A relativistic kinetic energy with a linear potential in three dimensions

(a) A particle in three dimensions has H = √(p² + M²) + V with M = 1 and V = r (ħ = c = 1). Enclose its lowest energy E₀.
(b) As in (a), with V = 2r.
(c) As in (a), with V = 9r.

Bounds are rounded outwards (lower ones down, upper ones up), and Kato's constant is rounded down. Gaps and percentages come from the rounded numbers as printed.

(a) As e^(−t|p|) preserves positivity, Barta's |p| ≥ (|p|φ)/φ holds for φ > 0. On the Poisson kernel b(b² + r²)^(−2), and on its integral over b, |p| acts as −∂/∂b. By Cauchy–Schwarz, √(p² + M²) ≥ k|p| + M√(1 − k²) for 0 ≤ k ≤ 1.

Kato's inequality has the constant 2/π > 5/8 here, so |p| ≥ (5/8)/r. With k = 3/5 and U = V + (3/5)((5/8)/r),
  r(U − 6/5) = r² − 6r/5 + 3/8 = (r − 3/5)² + 3/200 ≥ 0
so E₀ ≥ 6/5 + 4/5 = 2.

φ = (9/16 + r²)^(−1) gives |p| ≥ (3/2)/(9/16 + r²). With k = 4/5 and U = V + (4/5)((3/2)/(9/16 + r²)),
  (16r² + 9)(U − 7/4) = 16r³ − 28r² + 9r + 69/20 = 16r(r − 1)² + 4(r − 7/8)² + 31/80 ≥ 0
so E₀ ≥ 7/4 + 3/5 = 47/20 = 2.35.

φ = (25/16 + r²)^(−2) gives |p| ≥ (15/4 − 4r²/5)/(25/16 + r²). With k = 4/5 and U = V + (4/5)((15/4 − 4r²/5)/(25/16 + r²)),
  (16r² + 25)(U − 377/200) = 16r³ − 202r²/5 + 25r + 7/8 = 16r(r − 13/10)² + (6/5)(r − 17/20)² + 1/125 ≥ 0
so E₀ ≥ 377/200 + 3/5 = 497/200 = 2.485.

Upper bound. The state ψ = e^(−a²r²/2) has ⟨H⟩ ≤ √(3a²/2 + 1) + 2/(√π·a), by concavity of the root. That is least near a = 1.08, and a = 1 gives E₀ ≤ √10/2 + 2/√π < 2.710.

So 2.485 ≤ E₀ ≤ 2.710, a gap of 14% of the height above M + min V (1.64). Numerically (uncertified) E₀ ≈ 2.6399. On the same scale the lower bounds 2.000, 2.350 and 2.485 miss it by 39%, 18% and 9.4%, and the upper by 4.3%.

(b) Kato's inequality has the constant 2/π > 5/8 here, so |p| ≥ (5/8)/r. With k = 4/5 and U = V + (4/5)((5/8)/r),
  r(U − 2) = 2r² − 2r + 1/2 = 2(r − 1/2)² ≥ 0
so E₀ ≥ 2 + 3/5 = 13/5 = 2.6.

φ = (9/25 + r²)^(−1) gives |p| ≥ (6/5)/(9/25 + r²). With k = 4/5 and U = V + (4/5)((6/5)/(9/25 + r²)),
  (25r² + 9)(U − 101/40) = 50r³ − 505r²/8 + 18r + 51/40 = 50r(r − 2/3)² + (85/24)(r − 3/5)² + r/36 ≥ 0
so E₀ ≥ 101/40 + 3/5 = 25/8 > 3.12.

φ = (81/100 + r²)^(−2) gives |p| ≥ (27/10 − 10r²/9)/(81/100 + r²). With k = 4/5 and U = V + (4/5)((27/10 − 10r²/9)/(81/100 + r²)),
  (100r² + 81)(U − 8/3) = 200r³ − 3200r²/9 + 162r = 200r(r − 8/9)² + 322r/81 ≥ 0
so E₀ ≥ 8/3 + 3/5 = 49/15 > 3.26.

Upper bound. The state ψ = e^(−a²r²/2) has ⟨H⟩ ≤ √(3a²/2 + 1) + 4/(√π·a), by concavity of the root. That is least near a = 1.45, and a = 3/2 gives E₀ ≤ √70/4 + 8/(3√π) < 3.60.

So 3.26 ≤ E₀ ≤ 3.60, a gap of 14% of the height above M + min V (2.48). Numerically (uncertified) E₀ ≈ 3.483. On the same scale the lower bounds 2.60, 3.12 and 3.26 miss it by 36%, 15% and 9.0%, and the upper by 4.7%.

(c) Kato's inequality has the constant 2/π > 5/8 here, so |p| ≥ (5/8)/r. With k = 12/13 and U = V + (12/13)((5/8)/r),
  r(U − 9/2) = 9r² − 9r/2 + 15/26 = 9(r − 1/4)² + 3/208 ≥ 0
so E₀ ≥ 9/2 + 5/13 = 127/26 > 4.88.

φ = (9/100 + r²)^(−1) gives |p| ≥ (3/5)/(9/100 + r²). With k = 24/25 and U = V + (24/25)((3/5)/(9/100 + r²)),
  (100r² + 9)(U − 117/20) = 900r³ − 585r² + 81r + 99/20 = 900r(r − 7/20)² + 45(r − 13/40)² + 63/320 ≥ 0
so E₀ ≥ 117/20 + 7/25 = 613/100 = 6.13.

Upper bound. The state ψ = e^(−a²r²/2) has ⟨H⟩ ≤ √(3a²/2 + 1) + 18/(√π·a), by concavity of the root. That is least near a = 2.93, and a = 3 gives E₀ ≤ √58/2 + 6/√π < 7.20.

So 6.13 ≤ E₀ ≤ 7.20, a gap of 18% of the height above M + min V (5.88). Numerically (uncertified) E₀ ≈ 6.878. On the same scale the lower bounds 4.88 and 6.13 miss it by 34% and 13%, and the upper by 5.5%.